Bottom of the lowest band, from local energies, in a hexagonal lattice with space group P6̄m2

A particle in the infinite continuum has H = −∇² + V, where

V = 0.1 C₁ + 0.05 C₂
C₁ = sin x − sin y − sin(x − y)
C₂ = [cos x + cos y + cos(x − y)] cos z

The coordinates are the phases bᵢ·r of the cell's reciprocal basis, so ∇² = ∂x² + ∂x∂y + ∂y² + 0.5∂z², with energies in units of ħ²b₁²/2m. Reciprocal vectors G = (h, j, l) have integer entries, and |G|² = h² + hj + j² + 0.5l². Bound the least energy E₀, which is measured from V's mean.

Bounds and percentage ranges are rounded outwards (lower limits down, upper ones up). Percentages come from the printed numbers.

Term by term V ≥ −(0.1×3 + 0.05×3) = −0.45, and subdividing the cell proves V ≥ v = −0.335. To improve on E₀ ≥ −0.335, write H = (∇ + ∇S)†·(∇ + ∇S) + ε, with S real and periodic. Here ε = V + ∇²S − |∇S|² is the local energy of exp(−S). The first term is nonnegative and annihilates exp(−S), so min ε ≤ E₀ ≤ max ε (Barta).

Build S from C₁ and C₂. Each symmetrized wave C below has −∇²C = tC, so its coefficient in ∇Cᵢ·∇Cⱼ is that in CᵢCⱼ times (tᵢ + tⱼ − t)/2.

wave | t | size at most
C₁ | 1 | 3
C₂ | 1.5 | 3
C₃ = cos x + cos y + cos(x − y) | 1 | 3
C₄ = [sin x − sin y − sin(x − y)] cos z | 1.5 | 3
C₅ = cos 2z | 2 | 1
C₆ = cos(2x − y) + cos(x − 2y) + cos(x + y) | 3 | 3
C₇ = [cos x + cos y + cos(x − y)] cos 2z | 3 | 3
C₈ = cos 2x + cos 2y + cos(2x − 2y) | 4 | 3
C₉ = [sin 2x − sin 2y − sin(2x − 2y)] cos z | 4.5 | 3
C₁₀ = [cos(2x − y) + cos(x − 2y) + cos(x + y)] cos 2z | 5 | 3
C₁₁ = [cos 2x + cos 2y + cos(2x − 2y)] cos 2z | 6 | 3

C₁² = 3/2 − C₃ + C₆ − (1/2) C₈, so |∇C₁|² = 3/2 − (1/2) C₃ − (1/2) C₆ + (1/2) C₈
C₁C₂ = −C₄ + (1/2) C₉, so ∇C₁·∇C₂ = −(1/2) C₄ − (1/2) C₉
C₂² = 3/4 + (1/2) C₃ + (3/4) C₅ + (1/2) C₆ + (1/2) C₇ + (1/4) C₈ + (1/2) C₁₀ + (1/4) C₁₁, so |∇C₂|² = 9/8 + (1/2) C₃ + (3/8) C₅ − (1/8) C₈ − (1/2) C₁₀ − (3/8) C₁₁

For S = s₁C₁ + s₂C₂, ε has mean −1.5 s₁² − 1.125 s₂², and its terms include C₁ times 0.1 − s₁ and C₂ times 0.05 − 1.5 s₂.

The coefficients 0.1 and 1/30 would make ∇²S cancel V. Tuned for a term-by-term estimate, S = 0.1 C₁ + 0.033 C₂ gives
ε = −0.016225125 + 0.0005 C₂ + 0.0044555 C₃ + 0.0033 C₄ − 0.000408375 C₅ + 0.005 C₆ − 0.004863875 C₈ + 0.0033 C₉ + 0.0005445 C₁₀ + 0.000408375 C₁₁.
The waves add up to at most 0.06753 in size, so E₀ ≥ −0.0838.

Tuned for the true minimum, S = 0.093 C₁ + 0.035 C₂ gives
ε = −0.014351625 + 0.007 C₁ − 0.0025 C₂ + 0.003712 C₃ + 0.003255 C₄ − 0.000459375 C₅ + 0.0043245 C₆ − 0.004171375 C₈ + 0.003255 C₉ + 0.0006125 C₁₀ + 0.000459375 C₁₁.
At (0, π, π), ε ≈ −0.0371, and subdivision proves −0.0378 ≤ ε ≤ 0.022 everywhere.

Since min ε is concave in S, it can be maximized numerically, and then proved by subdivision. The listed waves join S in order of their terms' sizes in the last ε above. The shortfall is measured from the upper end of −0.016225 ≤ E₀ ≤ −0.016224, which Ritz's method and a Schur complement give in 804 fully symmetric functions (the ground state is positive, so it has that symmetry).

waves in S | rounded coefficients of C₁, C₂ | E₀ ≥ | relative shortfall | time
C₁ and C₂ | 0.093, 0.035 | −0.0376 | 132% | 50 ms
+ C₆, C₈ | 0.100, 0.032 | −0.0273 | 68% | 0.2 s
+ C₃, C₄, C₉ | 0.100, 0.033 | −0.0196 | 21% | 0.3 s
+ C₅, C₇, C₁₀, C₁₁ | 0.099, 0.034 | −0.0184 | 13% | 1.5 s
+ 11 more from the previous row's ε | 0.099, 0.033 | −0.01683 | 3.7% | 0.6 s

Add one wave to C₁ and C₂ and optimize again, for six of the nine others. C₃ with a rounded coefficient of 0.0069 gives E₀ ≥ −0.0331 (removing 21% of the shortfall), C₆ with 0.0027 gives −0.0318 (27%) and C₈ with −0.00081 gives −0.0312 (30%). C₄, C₉ and C₁₀ each remove little or nothing.

Second-order perturbation theory gives −0.1²×(3/2)/1 − 0.05²×(3/4)/1.5 ≈ −0.01625, which is provably too low, by 0.15% to 0.17% of |E₀|.